Certified bond orders and spin densities of the cation of oxamide in the Hubbard model

The neutral parent is C₂H₄N₂O₂, with the SMILES NC(=O)C(N)=O. Its six heavy atoms, numbered in that order, have one π orbital each, and the five bonds are 1–2–3, 4–5, 2–4 and 4–6. The Hamiltonian is H = −t Σ hᵢⱼ + Σ εᵢnᵢ + U Σ nᵢ↑nᵢ↓, where hᵢⱼ = Σσ (c†ᵢσ cⱼσ + h.c.) hops along a bond. Here t = 1 and U = 3, so energies are in units of t. The site energy εᵢ is −3 on nitrogens 1 and 5, −1 on oxygens 3 and 6, and 0 elsewhere.

Consider the lowest state of this finite lattice model with seven π electrons and total spin S = Sᶻ = 1/2, or the equal mixture if there are several. We bound its expectation values of 11 local operators X, such as h₂₃, Sᶻ₃, n₂↑n₂↓ and S₂·S₃. A bond's order is ⟨hᵢⱼ⟩/2.

Bounds are rounded outwards (lower ones down, upper ones up). Ratios and percentages come from the printed numbers.

The Hückel levels are −3.481, −3.262, −1.689, −1.340, 0.170 and 1.602, so seven free electrons leave an open shell, with one in the orbital at −1.340. Atom by atom, the frontier orbital is (0.13, −0.22, −0.66, 0.22, −0.13, 0.66) at −1.340. A Lanczos vector of spin 1/2 over 300 determinants shows that the lowest doublet has ⟨H⟩ ≤ −11.8848, against −11.5289 for the best determinant found, a correlation energy of 0.3559. So that doublet's ⟨X⟩ lies between the least and greatest values over all moments that obey its ceiling on ⟨H⟩, make ⟨A†B⟩ a positive semidefinite matrix, and have ⟨A†Z⟩ = 0 for Z = Σnᵢ − 7 and the total Sᶻ − 1/2 and S⁺. They are also invariant under the symmetry (1↔5, 2↔4, 3↔6). A and B run over 1, cᵢσ, nᵢ, nᵢ↑nᵢ↓, cᵢ↑cᵢ↓ and the spins Sᵢ and the families below, together with adjoints, spin-rotated images and i ↔ j.

level | added | moments | ⟨H⟩ ≥ | room under the ceiling | room/correlation energy | seconds for all X
1 | nᵢ↓cᵢ↑ on the 6 atoms | 165 | −12.2379 | 0.3531 | 99% | 1.5
2 | Sᶻᵢcⱼ↑ + S⁻ᵢcⱼ↓ on the 5 bonds; Sᶻᵢcₖ↑ + S⁻ᵢcₖ↓ on the 6 pairs i, k two bonds apart | 539 | −11.9479 | 0.0631 | 18% | 7.7
3 | c†ⱼ↓cᵢ↑cᵢ↓ on the 5 bonds; nᵢcⱼ↑ on the 5 bonds; c†c and cc on all 15 pairs (the D, Q and G conditions) | 1253 | −11.8968 | 0.0120 | 3.4% | 64
4 | stationarity conditions, ⟨[H, A†B]⟩ = 0, true of any eigenstate, for A and B of the form cᵢ↑ or nᵢ↓cᵢ↑ | 1253 | −11.8953 | 0.0105 | 3.0% | 55

Each end of each interval on ⟨X⟩ has its own verified certificate.

X | free electrons | level 1 | level 2 | level 3 | level 4 | symmetry-averaged trial state
h₁₂ | 0.769 | [0.61, 1.42] | [0.87, 1.22] | [0.9767, 1.1245] | [1.0363, 1.0654] | 1.0557
h₂₃ | 1.284 | [0.54, 1.52] | [0.86, 1.28] | [0.969, 1.157] | [1.040, 1.089] | 1.065
h₂₄ | 0.681 | [0.07, 1.32] | [0.53, 1.03] | [0.663, 0.881] | [0.739, 0.794] | 0.765
h₂₃ − h₂₄ | 0.603 | [−0.61, 1.24] | [−0.10, 0.68] | [0.119, 0.463] | [0.252, 0.344] | 0.300
Sᶻ₁ | 0.009 | [−0.13, 0.20] | [−0.052, 0.110] | [−0.0023, 0.0482] | [0.0127, 0.0320] | 0.0203
Sᶻ₂ | 0.025 | [−0.20, 0.22] | [−0.076, 0.058] | [−0.0493, −0.0100] | [−0.0384, −0.0209] | −0.0326
Sᶻ₃ | 0.216 | [−0.05, 0.35] | [0.128, 0.325] | [0.2308, 0.2825] | [0.2432, 0.2699] | 0.2622
n₁↑n₁↓ | 0.891 | [0.44, 0.90] | [0.59, 0.80] | [0.6633, 0.7498] | [0.7016, 0.7203] | 0.7120
n₂↑n₂↓ | 0.080 | [0.006, 0.198] | [0.047, 0.128] | [0.0669, 0.1023] | [0.0810, 0.0879] | 0.0848
S₂·S₃ | −0.146 | [−0.59, 0.59] | [−0.343, −0.162] | [−0.2875, −0.2114] | [−0.2614, −0.2367] | −0.2471
S₂·S₄ | −0.042 | [−0.61, 0.61] | [−0.173, 0.010] | [−0.110, −0.032] | [−0.091, −0.044] | −0.066

Level 2 proves that the interaction lowers ⟨S₂·S₃⟩. Level 3 proves that bond 2–3 has a higher order than 2–4 and that the spin density on atom 2 is negative. Subtracting level 4's intervals of h₂₃ and h₂₄ would give [0.246, 0.350], 1.13 times as wide as bounding the difference itself. Stationarity narrows the intervals by 40% for S₂·S₄ up to 81% for n₂↑n₂↓.

A worse trial state raises the ceiling. At level 3 the interval for h₂₄ then grows like this:

ceiling raised by | room | interval | width/√room
0 | 0.0120 | [0.663, 0.881] | 2.0
0.01 | 0.0220 | [0.623, 0.918] | 2.0
0.04 | 0.0520 | [0.540, 0.994] | 2.0
0.2 | 0.2120 | [0.289, 1.206] | 2.0

From the first row to the third, the width goes as the room to the power 0.50, near the ½ expected if the least energy at fixed ⟨X⟩ is quadratic in ⟨X⟩.